How much frustration a ferromagnet on the Shastry–Sutherland lattice with the diagonals of its squares survives, J = (−1, J₂, −0.5)

Spins 1/2 sit on the infinite Shastry–Sutherland lattice with the diagonals of its squares. Its 2D cell has four sites (A1 to A4), and A3(0,−1) is A3 shifted by (0,−1) cells. Each cell's 14 bonds form three symmetry classes:
class 1, J₁ = −1: A1–A3, A1–A3(0,−1), A1–A4, A1–A4(−1,0), A2–A3, A2–A3(1,0), A2–A4, A2–A4(0,1) (making a connected net)
class 2, J₂ > 0: A1–A2(−1,0), A3–A4(0,1) (making dimers)
class 3, J₃ = −0.5: A1–A2, A1–A2(−1,−1), A3–A4, A3–A4(−1,1) (diagonals, making chains)
H = Σ J Sᵢ·Sⱼ counts each bond once, with ħ = 1. Bound J₂*, the largest J₂ at which the fully polarized state is a ground state.

Bounds are rounded outwards (lower ones down, upper ones up). Gaps and percentages come from the printed bounds.

Let p₁, p₂, p₃ average the singlet projector Π = 1/4 − S·S by class. A cell's energy exceeds the polarized state's by 8p₁ − 2J₂p₂ + 2p₃. Three spins obey aΠ₁₂ + bΠ₂₃ ≥ Π₁₃/(1/a + 1/b) for a, b > 0, like conductances in series. The path A1–A4(−1,0)–A2(−1,0) spans a class-2 bond. Sharing each ferromagnetic coupling among that path's symmetry copies gives 2 to each of its two class-1 bonds. So J₂* ≥ 1/(2 × 1/2) = 1.

To test magnons of long wavelength, tilt the spins by small angles proportional to u = 0, 0, −1, 1 on A1, A2, A3, A4, growing by 2 and 0 per cell along the axes. A bond's Π is then proportional to (Δu)², and by class Σ(Δu)² is 8 × 1² = 8, 2 × 2² = 8 and 2 × 2² = 8. So J₂* ≤ (8 + 0.5 × 8)/8 = 3/2 = 1.5.

Each of these optimized states lies below the polarized one for J₂ over its entry, by interval arithmetic.
state | J₂* ≤
20 unentangled spins, repeated by (1,0) (0,5), with p₂ = 0.17 | 1.605
one 16-site cluster, repeated by (2,0) (1,−2), with p₂ = 0.99 | 1.235
one 16-site cluster joined by three 4-site gates, repeated by (2,0) (1,−2), with p₂ = 0.99 | 1.233
A search for compact bound states of two, three or four magnons found none that beats one magnon.

Spread the coefficients of 8p₁ − 2J₂p₂ + 2p₃ over a cluster to make an operator W, perhaps with added terms whose weights cancel over equivalent places. If W ≥ 0, then summing its symmetry copies shows that no state lies below the polarized one, so J₂* ≥ J₂. Here are six of 49 clusters tried with tuned weights, each the best trade-off of bound and simplicity in its size range, except IV, picked as a weaker contrast:
I, A1 with five of its seven neighbours: A1, A2(−1,0), A3, A4(−1,0), A4, A3(0,−1)
II, A1 with five of its seven neighbours and two further sites: A1, A2(−1,0), A3, A4(−1,0), A4, A3(0,−1), A1(−1,0), A1(0,1)
III, A1 with its seven neighbours and three further sites: A1, A2(−1,0), A4, A3(0,−1), A2(0,−1), A3, A4(−1,0), A2, A2(−1,−1), A1(1,0), A1(0,−1)
IV, a class-2 bond with its ten neighbours: A1, A2(−1,0), A3, A4(−1,0), A4, A3(−1,0), A3(0,−1), A4(−1,1), A2, A1(−1,0), A1(0,1), A2(−1,−1)
V, A1 with its seven neighbours and five further sites: A1, A2(−1,0), A4, A3(0,−1), A2(0,−1), A3, A4(−1,0), A2, A2(−1,−1), A1(1,0), A1(0,−1), A1(−1,0), A1(0,1)
VI, a class-3 bond with its ten neighbours and two further sites: A1, A2, A3, A4, A3(0,−1), A4(0,1), A1(1,0), A2(−1,0), A3(1,0), A4(−1,0), A1(1,1), A2(−1,−1), A1(0,1), A2(0,−1)
The table has the best J₂ at which a search by Newton's method certified each, to 0.001, with the number of free weights in brackets.
cluster | sites | equal weights | tuned weights | added pair terms | added four-site terms | gap relative to 1.233 | seconds
I | 6 | 1.030 | 1.094 (3) | none free | none free | 11% | 0.3
II | 8 | 0.705 | 1.123 (5) | 1.127 (7) | 1.130 (10) | 8.4% | 0.8
III | 11 | 0.878 | 1.150 (10) | 1.155 (19) | not run | 6.3% | 2
IV | 12 | 0.642 | 1.138 (5) | 1.156 (10) | not run | 6.2% | 6
V | 13 | 0.747 | 1.155 (12) | 1.169 (28) | not run | 5.2% | 15
VI | 14 | 0.984 | 1.161 (14) | 1.165 (32) | not run | 5.5% | 35

At J₂ = 1.15, number the sites of III from 1 to 11 and share out these weights evenly:
Π, class 1, total 8: 2.08 over 1–3, 1–4; 1.14 over 1–6, 1–7; 1.13 over 2–6, 2–7; 1.19 over 3–5, 4–5; 1.21 over 3–8, 4–9; 1.25 over 3–10, 4–11; 0 over 6–8, 7–9
Π, class 2, total −2.3: −0.67 over 1–2; −0.92 over 3–4; −0.71 over 8–10, 9–11
Π, class 3, total 2: 0.91 over 1–8, 1–9; 0.75 over 3–6, 4–7; 0.34 over 5–10, 5–11
Interval Cholesky factorization proves W ≥ 0.00090 outside the polarized multiplet, where it vanishes, so J₂* ≥ 1.15.

The best lower bound is the table's entry for V with added pair terms, whose certificate isn't printed. So 1.169 ≤ J₂* ≤ 1.233. Cluster V closes 73% of the distance from 1 to 1.233. The softest single magnon found would put the threshold at 1.500, which the state of one 16-site cluster joined by three 4-site gates proves too high by at least 0.267.